Three different atoms in a one-dimensional trap

Atoms A, B and C of masses 2, 1 and 1 move on a continuous line, each in a harmonic trap with ħ = ω = 1. Pairs repel by gδ(x − x′), with g(AB) = 3, g(AC) = 10 and g(BC) = 2. E is the lowest level of odd parity of the internal motion, without the centre of mass's ½.

Bounds are rounded outwards (lower ones down, upper ones up). Gaps come from the printed numbers.

In mass-scaled coordinates this is a plane oscillator, where a pair of reduced mass μ makes a δ line of strength γ = g√μ: 3√(2/3) = 2.4495 for AB, 10√(2/3) = 8.1650 for AC and 2√(1/2) = 1.4142 for BC. Each ordering fills a wedge of angle φ, with cos²φ = (2/3) × (2/3)/2² = 1/9 (70.529°) for BAC, cos²φ = (2/3) × (1/2)/1² = 1/3 (54.736°) for ABC and cos²φ = (2/3) × (1/2)/1² = 1/3 (54.736°) for ACB. Free levels are 2, 2, 4, 4, 4, 4, 6, 6, …, and hard cores on all three pairs give 1 + 180°/70.529° in BAC, so 2 ≤ E ≤ 3.553.

In the free states with (1, 0) and (0, 1) quanta along and across AB, √π V = 2.4495 × [[1, 0], [0, 0]] + 8.1650 × [[1/9, 0.3143], [0.3143, 8/9]] + 1.4142 × [[1/3, −0.4714], [−0.4714, 2/3]] ≈ [[3.828, 1.900], [1.900, 8.201]], with eigenvalues 3.118 and 8.911, so first order estimates 2 + 3.118/√π = 3.759, beyond even the hard-core value.

Weinstein weakens each line by letting it act on only n Hermite modes. With G their free resolvent, each negative eigenvalue of 1/γ + G(ε) is a level lifted above ε. Take ε = 2.98 and the mode x exp(−x²/2), which leaves 1.48 for the motion across. On one line G = Γ(−0.49)/2Γ(0.01) = −0.0178. Between lines whose directions differ by θ, √π G = Σⱼ C(2j, j) 4⁻ʲ cos²ʲ⁻¹θ (cos²θ − 2j sin²θ)/(2j + 2 − ε):
AB and AC, θ = 70.529°: √(1/9) × [−1/0.98 − (5/6)/1.02 − (31/216)/3.02 − (235/11664)/5.02 − 0.00263/7.02 + …], so the whole series gives G = −0.3553
AB and BC, θ = 54.736°: √(1/3) × [−1/0.98 − (1/2)/1.02 − (7/24)/3.02 − (55/432)/5.02 − (175/3456)/7.02 + …], so G = −0.5351
AC and BC, θ = 180° − 54.736°: −√(1/3) × [−1/0.98 − (1/2)/1.02 − (7/24)/3.02 − (55/432)/5.02 − (175/3456)/7.02 + …], so G = 0.5351.
On AB, AC and BC, 1/γ + G = [[0.4082 − 0.0178, −0.3553, −0.5351], [−0.3553, 0.1225 − 0.0178, 0.5351], [−0.5351, 0.5351, 0.7071 − 0.0178]], with eigenvalues −0.217, −0.0094 and 1.41. Of two free levels under 2.98, none can stay, so E ≥ 2.98. At 3.03, [[0.435, −0.354, −0.528], [−0.354, 0.149, 0.528], [−0.528, 0.528, 0.733]] lifts one of two, too few.

Rayleigh–Ritz with polynomials in each wedge's polar coordinates gives upper bounds. Gaps are relative to the shift from 2, about 1.02.
n | trial functions | lower | upper | gap | time
1 | 6 | 2.98 | 3.27 | 28% | 70 ms
2 | 18 | 3.0160 | 3.0216 | 0.55% | 80 ms
4 | 60 | 3.01819 | 3.01848 | 0.028% | 0.10 s
8 | 126 | 3.018434 | 3.018475 | 0.0040% | 0.14 s
16 | 270 | 3.0184679 | 3.0184741 | 0.00061% | 0.35 s
32 | 432 | 3.0184730 | 3.0184741 | 0.00011% | 0.74 s
So 3.0184730 ≤ E ≤ 3.0184741. Eight modes give 2.245 without AB (whose trial ⟨V⟩ is 0.321), 2.218 without AC (whose trial ⟨V⟩ is 0.005) and 2.453 without BC (whose trial ⟨V⟩ is 0.204).

The same methods enclose the other low levels of this symmetry.
level | free | bounds (lower at n = 8) | all cores hard
second | 2 | [3.293096, 3.293160] | 1 + 180°/54.736° ≈ 4.289 in ABC
third | 4 | [4.130941, 4.130946] | 1 + 180°/54.736° ≈ 4.289 in ACB
fourth | 4 | [4.92550, 4.92565] | 3 + 180°/70.529° ≈ 5.552 in BAC
fifth | 4 | [5.22604, 5.22630] | 1 + 360°/70.529° ≈ 6.104 in BAC
sixth | 4 | [5.534439, 5.534443] | 3 + 180°/54.736° ≈ 6.289 in ABC

Scaling all couplings:
g(AB), g(AC), g(BC) | lower at n = 16 | upper
0.3, 1, 0.2 | 2.1651873 | 2.1651875
1.5, 5, 1 | 2.6559350 | 2.6559373
6, 20, 4 | 3.3119462 | 3.3119558
30, 100, 20 | 3.510116 | 3.510129